Random pinning in a harmonic sawtooth chain: the zero-point energy

Atoms of mass 1 on the infinite sawtooth chain (a base chain of A sites, with a tip B joined to both ends of each base bond) have one displacement x each. An A site (1/2 of all) has 2 tip bonds and 2 base bonds, and a B site has 2 tip bonds. A bond costs ½K(x_i − x_j)², with K = 1 (tip) and 3 (base), and each B site has a tether ½x². Independently, with probability 1/4, each tether has its stiffness multiplied by 9.
Bound the quantum ground-state energy per atom, e, with ħ = 1.

Bounds and ranges, including those in percent, are rounded outwards (lower ends down, upper ends up). Gaps and other percentages come from the printed bounds.

Let ξ = 1 or 9 be the factor on a tether's stiffness, so that ξ_k = ⟨ξᵏ⟩ = 3, 21, 183, 1641, 14763. With D the force-constant matrix in mass-weighted coordinates, e = ½ tr √D per atom. This is 1.087061 to 1.087062 if every ξ = 1, and 1.499381 to 1.499382 if every ξ = 9. It is jointly concave in the ξ's and, as a trace norm, jointly convex in their square roots. By Jensen's inequality, the uniform crystal with ξ = 3 gives e ≤ 1.2220, and that with ξ = 9/4 = ⟨√ξ⟩² gives e ≥ 1.1759. Raising one ξ lowers D^(−1/2), and with it the slope of e in any other, so e is also concave in the probability. Two pure domains thus give e ≥ 3/4 × 1.087061 + 1/4 × 1.499381 ≥ 1.1901.

At most μ₀ = 1 mode per atom can have ω > 0. The moments μ_k = tr Dᵏ per atom are sums over closed walks on the atoms. Staying has the weight 8/m on A and (2 + ξ)/m on B, and stepping along a bond −K/m. Using one tether j times brings a factor ξ_j:
μ₁ = 5 + ½ξ₁ = 13/2
μ₂ = 45 + 2ξ₁ + ½ξ₂ = 123/2
μ₃ = 497 + 9ξ₁ + 3ξ₂ + ½ξ₃ = 1357/2
μ₄ = 5953 + 52ξ₁ + 16ξ₂ + 4ξ₃ + ½ξ₄ = 15995/2
μ₅ = 74205 + 385ξ₁ + 95ξ₂ + 25ξ₃ + 5ξ₄ + ½ξ₅ = 195033/2

Now 2e sums ω over the modes, and μ_k sums ω²ᵏ. By Hölder's inequality, e ≤ ½√(μ₀μ₁) ≤ 1.2748 and e ≥ ½√(μ₁³/μ₂) ≥ 1.0565. Polynomials that are nonnegative for ω ≥ 0 and have no odd power beyond ω, summed over the modes, do better:
(ω − 1.5)²(ω − 3.5)²(ω² + 10ω + 30.25) = ω⁶ − 34.25ω⁴ + 576.4375ω² − 1312.5ω + 833.765625 ≥ 0, so 2625e ≤ 833.765625μ₀ + 576.4375μ₁ − 34.25μ₂ + μ₃, or e ≤ 1.2011.
ω(ω − 3)⁴(ω³ + 12ω² + 52.2ω + 86.4) = ω⁸ − 37.8ω⁶ + 567ω⁴ − 5103ω² + 6998.4ω ≥ 0, so 13996.8e ≥ 5103μ₁ − 567μ₂ + 37.8μ₃ − μ₄, or e ≥ 1.1394.

Such polynomials with n double roots need the moments up to μ_2n, and the best roots are Gauss nodes. The moments are exact, from an expansion in the fluctuations of ξ with the listed number of terms.
n | μ_2n/μ_(2n−1) | terms | e ≥ | e ≤ | gap/upper bound | seconds from n − 1 to n
2 | 11.8 | 21 | 1.159 | 1.200 | 3.4% | 0.001
3 | 12.5 | 41 | 1.1790 | 1.1932 | 1.2% | 0.001
4 | 12.8 | 75 | 1.1856 | 1.1913 | 0.48% | 0.002
5 | 13.0 | 133 | 1.18825 | 1.19069 | 0.20% | 0.002
6 | 13.2 | 228 | 1.18954 | 1.19053 | 0.083% | 0.002
8 | 13.4 | 616 | 1.190275 | 1.190460 | 0.016% | 0.003
10 | 13.6 | 1563 | 1.190416 | 1.190450 | 0.0029% | 0.006
12 | 13.7 | 3801 | 1.190440 | 1.190448 | 0.00067% | 0.01
In all, 1.190440 ≤ e ≤ 1.190448.

The random mixture lies 0.025% to 0.026% above two pure domains. At other probabilities, with n = 15:
probability | μ₁ | μ₂ | e ≥ | e ≤ | excess over domains
0.1 | 5.9 | 53.1 | 1.128443 | 1.128445 | 0.013% to 0.014%
0.5 | 7.5 | 75.5 | 1.293610 | 1.293611 | 0.030% to 0.031%
0.75 | 8.5 | 89.5 | 1.396581 | 1.396582 | 0.019% to 0.021%
0.9 | 9.1 | 97.9 | 1.458280 | 1.458281 | 0.008% to 0.010%